Is there a bond in the 6gπg state of Li₂⁵⁺?

An electron in ℝ³ has H = −½Δ − 3/r_A − 3/r_B in atomic units, with A and B fixed R apart. In ξ = (r_A+r_B)/R and η = (r_B−r_A)/R, the level that becomes 6g in the united atom, 6gπg, has axial angular momentum m = 1, one node in ξ and 3 nodes in η. With its energy E(R), does W = E + 9/R have a well, or dip under its limit at infinite R?

Bounds are rounded outwards (lower ones down, upper ones up), with distances after "good to" rounded up. The percentage and the limit on t come from the printed numbers, and are rounded down.

At large R, 6gπg becomes the antisymmetric pair of n = 4 parabolic states with n₁ = 1, n₂ = 1, at −9/32. There W ≈ −9/32 + 6/R + 40/R³ (uncertified), which repels at long range through the charges 3 and 2 of the fragments.

With E = −2p²/R², 2r_Ar_B(H−E) is the sum of X = −∂(ξ²−1)∂ + 1/(ξ²−1) + p²(ξ²−1) − 6Rξ on ξ > 1 and Y = −∂(1−η²)∂ + 1/(1−η²) + p²(1−η²) on |η| < 1. X's second eigenvalue α and Y's fourth β grow with p and cancel at the level, so 6gπg lies above a trial energy exactly when α + β > 0 there. On Laguerre and Legendre series, X and Y are diagonal plus a sum of squares. Dropping the squares beyond a cut gives exact floors under α and β, and zeroing the coefficients beyond it gives ceilings. At R = 120, cuts at N Laguerre and L Legendre terms of the right parity give:
N | L | W ≥ | W ≤ | above −9/32?
3 | 8 | −0.2839 | −0.2011 | undecided
3 | 9 | −0.2815 | −0.2161 | undecided
3 | 10 | −0.2596 | −0.2250 | yes
3 | 11 | −0.2403 | −0.2292 | yes
3 | 12 | −0.2334 | −0.2307 | yes
3 | 13 | −0.2317 | −0.2311 | yes

By the virial theorem the product RE falls as R grows, with slope −⟨−½Δ⟩. So a floor under E at R keeps W ≥ −9/32 inwards as far as (RE + 9)/(−9/32). From R = 120:
E(120) ≥ −0.307, so RW ≥ 120×(−0.307) + 9 = −27.84, good to 99.
E(99) ≥ −0.312, so RW ≥ 99×(−0.312) + 9 = −21.888, good to 78.
E(78) ≥ −0.32, so RW ≥ 78×(−0.32) + 9 = −15.96, good to 57.
E(57) ≥ −0.334, so RW ≥ 57×(−0.334) + 9 = −10.038, good to 36.
E(36) ≥ −0.365, so RW ≥ 36×(−0.365) + 9 = −4.14, good to 15.
E(15) ≥ −0.474, so RW ≥ 15×(−0.474) + 9 = 1.89, which isn't negative.
These 6 steps (50 ms) prove W ≥ −9/32 for all R ≤ 120. They exclude neither a well above −9/32 nor one beyond 120. The 6/R alone would allow steps of 6/(9/32) ≈ 21.3; the first is 21, and the shortest but the last 21.

At R = 120, E ≤ −0.30622 lies at least 0.0249 under −9/32, which is at least 33.2% of the repulsion 9/120. Multiplying both charges by t and dividing R by t multiplies E by t² and the repulsion by t³, so 6gπg would dip under its limit for t < 0.332.